Traces of powers of H for the cluster model in a field on a triangle

Each site has a spin ½ with Pauli matrices X, Y, Z, and a string is a product of these. From symmetries and four moments of the spectrum, bound the lowest eigenvalue E₀ of
  (a) H = −4X₁Z₂Z₃ − 4Z₁X₂Z₃ − 4Z₁Z₂X₃ − Y₁ − Y₂ − Y₃
  (b) H = −2X₁Z₂Z₃ − 2Z₁X₂Z₃ − 2Z₁Z₂X₃ − Y₁ − Y₂ − Y₃

Bounds are rounded outwards (lower ones down, upper ones up). Percentages come from the rounded numbers as printed.

(a) Let τ be the trace divided by 8, which picks out the constant term. Then τ(H) = 0 and τ(H²) = 16 + 16 + 16 + 1 + 1 + 1 = 51. The commuting pairs give
  2(−4X₁Z₂Z₃)(−4Z₁X₂Z₃) = 32Y₁Y₂
  2(−4X₁Z₂Z₃)(−4Z₁Z₂X₃) = 32Y₁Y₃
  2(−4Z₁X₂Z₃)(−4Z₁Z₂X₃) = 32Y₂Y₃
  2(−Y₁)(−Y₂) = 2Y₁Y₂
  2(−Y₁)(−Y₃) = 2Y₁Y₃
  2(−Y₂)(−Y₃) = 2Y₂Y₃
so H² = 51 + 34Y₁Y₂ + 34Y₁Y₃ + 34Y₂Y₃. Pairing equal strings, τ(H³) = 0 and τ(H⁴) = 51² + 34² + 34² + 34² = 6069.

By Samuelson's inequality, a value taken by a fraction w of a list is within √(variance·(1/w − 1)) of its mean. With w = 1/8, E₀ ≥ −√(51·7) = −√357 ≥ −18.8945.

The string Z₁Z₂Z₃ anticommutes with every term, so −E₀ is a level of equal multiplicity, and E₀² fills at least 1/4 of the spectrum of H². For H², the variance is τ(H⁴) − τ(H²)². Here the mean is 51 and the variance is 6069 − 2601 = 3468. So E₀² ≤ 51 + √(3468·3) = 153, and E₀ ≥ −3√17 ≥ −12.3694.

The best mixed state proportional to (H − b)² has as its energy the lower root of τ(H²)x² − τ(H³)x − τ(H²)². From 51x² − 2601 = 0, E₀ ≤ −√51 ≤ −7.1414. To do better, take the state (unnormalized, with Z = 1 on ↑):
  4|↑↑↑⟩ + (4 + i)|↑↑↓⟩ + (4 + i)|↑↓↑⟩ − 4|↑↓↓⟩ + (4 + i)|↓↑↑⟩ − 4|↓↑↓⟩ − 4|↓↓↑⟩ + (−4 − i)|↓↓↓⟩ on sites 1, 2 and 3, with ⟨Y₁⟩ = ⟨Y₂⟩ = ⟨Y₃⟩ = 8/33, ⟨X₁Z₂Z₃⟩ = ⟨Z₁X₂Z₃⟩ = ⟨Z₁Z₂X₃⟩ = 32/33
This gives ⟨H⟩ = −4·(32/33) − 4·(32/33) − 4·(32/33) − 8/33 − 8/33 − 8/33 = −136/11 ≤ −12.3636.

Hence −12.3694 ≤ E₀ ≤ −12.3636, a gap of 0.047% of the trial energy's depth below the spectrum's mean (at 0). Numerically (uncertified) E₀ ≈ −12.36932, so the upper bound has all of the slack, but for rounding.

(b) Here τ(H²) = 4 + 4 + 4 + 1 + 1 + 1 = 15. The commuting pairs give
  2(−2X₁Z₂Z₃)(−2Z₁X₂Z₃) = 8Y₁Y₂
  2(−2X₁Z₂Z₃)(−2Z₁Z₂X₃) = 8Y₁Y₃
  2(−2Z₁X₂Z₃)(−2Z₁Z₂X₃) = 8Y₂Y₃
  2(−Y₁)(−Y₂) = 2Y₁Y₂
  2(−Y₁)(−Y₃) = 2Y₁Y₃
  2(−Y₂)(−Y₃) = 2Y₂Y₃
so H² = 15 + 10Y₁Y₂ + 10Y₁Y₃ + 10Y₂Y₃. Pairing equal strings, τ(H³) = 0 and τ(H⁴) = 15² + 10² + 10² + 10² = 525.

With w = 1/8, E₀ ≥ −√(15·7) = −√105 ≥ −10.2470.

The string Z₁Z₂Z₃ anticommutes with every term, so E₀² fills at least 1/4 of the spectrum of H². Here the mean is 15 and the variance is 525 − 225 = 300. So E₀² ≤ 15 + √(300·3) = 45, and E₀ ≥ −3√5 ≥ −6.7083.

From 15x² − 225 = 0, E₀ ≤ −√15 ≤ −3.8729. To do better, take the state:
  7|↑↑↑⟩ + (6 + 3i)|↑↑↓⟩ + (6 + 3i)|↑↓↑⟩ − 7|↑↓↓⟩ + (6 + 3i)|↓↑↑⟩ − 7|↓↑↓⟩ − 7|↓↓↑⟩ + (−6 − 3i)|↓↓↓⟩ on sites 1, 2 and 3, with ⟨Y₁⟩ = ⟨Y₂⟩ = ⟨Y₃⟩ = 21/47, ⟨X₁Z₂Z₃⟩ = ⟨Z₁X₂Z₃⟩ = ⟨Z₁Z₂X₃⟩ = 42/47
This gives ⟨H⟩ = −2·(42/47) − 2·(42/47) − 2·(42/47) − 21/47 − 21/47 − 21/47 = −315/47 ≤ −6.7021.

Hence −6.7083 ≤ E₀ ≤ −6.7021, a gap of 0.093% of the trial energy's depth below the spectrum's mean (at 0). Numerically E₀ ≈ −6.70820, so the upper bound has all of the slack, but for rounding.